Glauber dynamics of the three-state Potts model on the honeycomb lattice

Every site of the honeycomb lattice (each site has 3 neighbours) has a colour a, b or c. A configuration's weight has a factor 2 per bond with equal colours and 1/2 per a. At rate 1 each site is redrawn given the rest. Bound the generator's least nonzero decay rate Δ, for all large periodic systems whose sides are multiples of 6 cells.

All bounds and ranges are rounded outwards (lower limits down, upper ones up). The percentage width comes from the printed bounds.

Dobrushin's bound. A one-site difference between two coupled copies heals at rate 1. It spreads to a neighbour no faster than its influence, the total variation by which it changes that neighbour's law. So Δ ≥ 1 − Σ influence. Throughout, outside neighbours are treated as independent, even if shared or adjacent, which only adds cases. A site's law, as one neighbour (the partner) changes, with one row for each value of its odds, up to symmetry:
other neighbours | odds a:b:c without the partner | odds if the partner is a, b, c | influence
aa | 2:1:1 | 4:1:1, 2:2:1, 2:1:2 | 4/15
bc | 1:4:4 | 1:2:2, 1:8:4, 1:4:8 | 4/13
bb | 1:8:2 | 1:4:1, 1:16:2, 1:8:4 | 56/247
Here 1 − (3·4/13) gives Δ ≥ 1/13.

Pairs. Minus the generator is a sum H of projectors hₓ = 1 − (conditional average over site x), which commute unless adjacent, so H² ≥ H + Σ{h,h′} over bonds. Also {h,h′} ≥ −c(h + h′), with c the two sites' maximal correlation given the rest. The largest distinct values:
their odds without each other | joint weights | c²
1:4:4, 1:4:4 | [[1,2,2], [2,16,8], [2,8,16]] | 16/169
So the largest c equals the largest influence, and this gains nothing on Dobrushin.

The coefficient of h may depend on the other sites, which h leaves alone. An exact check shows {h,h′} + ah + a′h′ ≥ 0 with these a, listed by the site's odds without its partner, for partner a, b, c:
2:1:1 → 0.27, 0.27, 0.27; 1:2:1 → 0.28, 0.29, 0.23; 1:8:2 → 0.25, 0.27, 0.21; 1:4:4 → 0.36, 0.31, 0.31; 1:2:8 → 0.25, 0.21, 0.27; 1:1:2 → 0.28, 0.23, 0.29
Over its bonds, a site's a add up, for example, to 0.27 + 2·0.28 = 0.83 amid aab; 0.27 + 2·0.28 = 0.83 amid aac; 2·0.29 + 0.25 = 0.83 amid abb; 0.23 + 0.36 + 0.23 = 0.82 amid abc; 0.25 + 2·0.29 = 0.83 amid acc; 0.21 + 2·0.31 = 0.83 amid bbc; 2·0.31 + 0.21 = 0.83 amid bcc. The largest possible sum is 0.83, so Δ ≥ 0.17.

Clusters. A semidefinite program shares the products in H² among the bonds and the connected sets of k sites, so that each set's Σb{h,h′} + Σah is ≥ 0 for every boundary. Then Δ ≥ 1 − Σa, summed over the sets that contain a site.
k | shapes | boundary cases | Δ ≥ (each a constant) | Δ ≥ (each a depends on the neighbours) | unknowns in the latter | seconds
2 | 1 | 21 | 0.0769 | 0.191 | 18 | 0.04
3 | 1 | 84 | 0.156 | 0.214 | 56 | 0.8
Without the positive products of non-neighbours, k = 3 gives 0.205.

Upper bound. Δ ≤ ⟨H²⟩/⟨H⟩ for any test function. Take Σεₓuₓ, with u = 0, 1, −1 on a, b, c and ε of one sign. With dₓ = hₓuₓ, the ratio is 1 + 2Σ_bonds Re(ε*ε′)⟨dd′⟩/Σ_sites |ε|²⟨d²⟩. Each average lies between its extremes over all boundary conditions of a surrounding patch:
patch | ⟨d²⟩ | ⟨dd′⟩ | Δ ≤
6 sites (0.01 s) | 0.607 to 0.725 | −0.196 to −0.147 | 0.392
10 sites (0.04 s) | 0.645 to 0.697 | −0.186 to −0.158 | 0.320
12 sites (0.2 s) | 0.655 to 0.692 | −0.182 to −0.162 | 0.298
Per cell, the last is 1 + (−6·0.162)/(2·0.692). So 0.214 ≤ Δ ≤ 0.298, a width of 28% of the upper bound.